Testing a bound from the variance for a quadratic-plus-quartic potential on the line

(a) A particle on the line has H = −d²/dx² + V with V = x⁴/2 − x² (ħ²/2m = 1). E₀ is its lowest energy. The ground state has no node, so work among even states. By symmetry all formulas are written for x > 0. The state ψ = φ = e^(−x²/2) has mean energy η and variance σ². Let C = η − σ. Prove or refute the claim E₀ ≥ C.
(b) A particle on the line has H = −d²/dx² + V with V = 2x⁴ − x² (ħ²/2m = 1). The state ψ = φ = e^(−x²) has mean energy η and variance σ². The rest is as in (a).
(c) A particle on the line has H = −d²/dx² + V with V = 9x⁴ − x² (ħ²/2m = 1). The state ψ = φ = e^(−3x²/2) has mean energy η and variance σ². The rest is as in (a).

Bounds are rounded outwards (lower ones down, upper ones up), and in the proof C is rounded towards E₀. Gaps and percentages come from the rounded numbers as printed.

(a) For ψ = φ = e^(−x²/2), (H − 1)ψ = (x⁴/2 − 2x²)φ. Averaging over the normalized φ², ⟨xⁿ⁺²⟩/⟨xⁿ⟩ = (n + 1)/2, so ⟨x²⟩ = 1/2, ⟨x⁴⟩ = 3/4, ⟨x⁶⟩ = 15/8 and ⟨x⁸⟩ = 105/16. Then
  (ψ, (H − 1)ψ) = ⟨x⁴/2 − 2x²⟩ = 3/8 − 1 = −5/8
  ‖(H − 1)ψ‖² = ⟨x⁸/4 − 2x⁶ + 4x⁴⟩ = 105/64 − 15/4 + 3 = 57/64
so η = 1 − 5/8 = 3/8 and σ² = 57/64 − (5/8)² = 1/2. So C = 3/8 − √(1/2) = 3/8 − √2/2 < −0.3321. Some point of the spectrum lies within σ of η, but it need not be the lowest.

For real W(x), integrating ‖ψ′ + Wψ‖² by parts gives H = A†A + U, with A = d/dx + W and U = V + W′ − W² (W(0) = 0 leaves no boundary term). As A†A ≥ 0, E₀ ≥ inf U, and a number lies under U if the difference can be written with no negative term. With W = ax², U = (1/2 − a²)x⁴ − x² + 2ax, and inf U is largest near a = 0.640. For W = x²/2,
  W′ = x and W² = x⁴/4
  U = x⁴/4 − x² + x
  U = x(x − 1)²(x/4 + 7/16) + (1/16)x(x − 3)² ≥ 0
so E₀ ≥ 0. That exceeds C, so the claim is true here.

Upper bound. The mean energy of any trial state is at least E₀. The state ψ = e^(−ax²/2) has ⟨xⁿ⁺²⟩/⟨xⁿ⟩ = (n + 1)/(2a), and kinetic energy a/2. So ⟨H⟩ = a/2 + 3/(8a²) − 1/(2a), which has a minimum near a = 0.861, and a = 1 gives E₀ ≤ 1/2 + 3/8 − 1/2 = 3/8 = 0.375.

A more flexible state does better. Take ψ = (1 + 3x²/4)φ with φ = e^(−3x²/4), so that ψ′/φ = −9x³/8. Averaging over the normalized φ², ⟨xⁿ⁺²⟩/⟨xⁿ⟩ = (n + 1)/3, so ⟨x²⟩ = 1/3, ⟨x⁴⟩ = 1/3, ⟨x⁶⟩ = 5/9 and ⟨x⁸⟩ = 35/27. Then
  norm = ⟨9x⁴/16 + 3x²/2 + 1⟩ = 3/16 + 1/2 + 1 = 27/16
  kinetic = ⟨81x⁶/64⟩ = 45/64
  potential = ⟨9x⁸/32 + 3x⁶/16 − x⁴ − x²⟩ = 35/96 + 5/48 − 1/3 − 1/3 = −19/96
and E₀ ≤ (45/64 − 19/96)/(27/16) = 97/324 < 0.2994.

So 0.0000 ≤ E₀ ≤ 0.2994, a gap of 38% of the zero-point energy (0.794). Numerically (uncertified) E₀ ≈ 0.29447. On the same scale the lower bound misses it by 37%, and the upper bounds 0.3750 and 0.2994 by 10% and 0.62%. C ≈ −0.33211 lies below the numerical E₀ by 79% of that scale. The next level in this sector is near 4.26, against η ≈ 0.375.

(b) For ψ = φ = e^(−x²), (H − 2)ψ = (2x⁴ − 5x²)φ. Averaging over the normalized φ², ⟨xⁿ⁺²⟩/⟨xⁿ⟩ = (n + 1)/4, so ⟨x²⟩ = 1/4, ⟨x⁴⟩ = 3/16, ⟨x⁶⟩ = 15/64 and ⟨x⁸⟩ = 105/256. Then
  (ψ, (H − 2)ψ) = ⟨2x⁴ − 5x²⟩ = 3/8 − 5/4 = −7/8
  ‖(H − 2)ψ‖² = ⟨4x⁸ − 20x⁶ + 25x⁴⟩ = 105/64 − 75/16 + 75/16 = 105/64
so η = 2 − 7/8 = 9/8 and σ² = 105/64 − (7/8)² = 7/8. So C = 9/8 − √(7/8) = 9/8 − √14/4 < 0.1896.

With W = ax, U = 2x⁴ − (a² + 1)x² + a, and inf U is largest near a = 0.999. For W = x,
  W′ = 1 and W² = x²
  U = 2x⁴ − 2x² + 1
  U − 1/2 = 2x⁴ − 2x² + 1/2 = 2(x² − 1/2)² ≥ 0
so E₀ ≥ 1/2 = 0.5. That exceeds C, so the claim is true here.

Upper bound. The state ψ = e^(−ax²/2) has ⟨xⁿ⁺²⟩/⟨xⁿ⟩ = (n + 1)/(2a), and kinetic energy a/2. So ⟨H⟩ = a/2 + 3/(2a²) − 1/(2a), which has a minimum near a = 1.63, and a = 3/2 gives E₀ ≤ 3/4 + 2/3 − 1/3 = 13/12 < 1.0834.

A more flexible state does better. Take ψ = (1 + 3x²/4)φ with φ = e^(−5x²/4), so that ψ′/φ = −15x³/8 − x. Averaging over the normalized φ², ⟨xⁿ⁺²⟩/⟨xⁿ⟩ = (n + 1)/5, so ⟨x²⟩ = 1/5, ⟨x⁴⟩ = 3/25, ⟨x⁶⟩ = 3/25 and ⟨x⁸⟩ = 21/125. Then
  norm = ⟨9x⁴/16 + 3x²/2 + 1⟩ = 27/400 + 3/10 + 1 = 547/400
  kinetic = ⟨225x⁶/64 + 15x⁴/4 + x²⟩ = 27/64 + 9/20 + 1/5 = 343/320
  potential = ⟨9x⁸/8 + 39x⁶/16 + x⁴/2 − x²⟩ = 189/1000 + 117/400 + 3/50 − 1/5 = 683/2000
and E₀ ≤ (343/320 + 683/2000)/(547/400) = 11307/10940 < 1.0336.

So 0.5000 ≤ E₀ ≤ 1.0336, a gap of 46% of the zero-point energy (1.15). Numerically (uncertified) E₀ ≈ 1.02956. On the same scale the lower bound misses it by 46%, and the upper bounds 1.0834 and 1.0336 by 4.7% and 0.35%. C ≈ 0.18959 lies below the numerical E₀ by 73% of that scale. The next level in this sector is near 8.38, against η ≈ 1.13.

(c) For ψ = φ = e^(−3x²/2), (H − 3)ψ = (9x⁴ − 10x²)φ. Averaging over the normalized φ², ⟨xⁿ⁺²⟩/⟨xⁿ⟩ = (n + 1)/6, so ⟨x²⟩ = 1/6, ⟨x⁴⟩ = 1/12, ⟨x⁶⟩ = 5/72 and ⟨x⁸⟩ = 35/432. Then
  (ψ, (H − 3)ψ) = ⟨9x⁴ − 10x²⟩ = 3/4 − 5/3 = −11/12
  ‖(H − 3)ψ‖² = ⟨81x⁸ − 180x⁶ + 100x⁴⟩ = 105/16 − 25/2 + 25/3 = 115/48
so η = 3 − 11/12 = 25/12 and σ² = 115/48 − (11/12)² = 14/9. So C = 25/12 − √(14/9) = 25/12 − √14/3 < 0.837.

With W = ax, U = 9x⁴ − (a² + 1)x² + a, and inf U is largest near a = 1.92. For W = 2x,
  W′ = 2 and W² = 4x²
  U = 9x⁴ − 5x² + 2
  U − 47/36 = 9x⁴ − 5x² + 25/36 = 9(x² − 5/18)² ≥ 0
so E₀ ≥ 47/36 > 1.305. That exceeds C, so the claim is true here. From above, E₀ ≤ η.

So 1.305 ≤ E₀ ≤ 2.084, a gap of 38% of the zero-point energy (2.06). Numerically (uncertified) E₀ ≈ 2.0276. On the same scale the lower bound misses it by 35%, and the upper by 2.7%. C ≈ 0.8361 lies below the numerical E₀ by 58% of that scale. The next level in this sector is near 14.9, against η ≈ 2.08.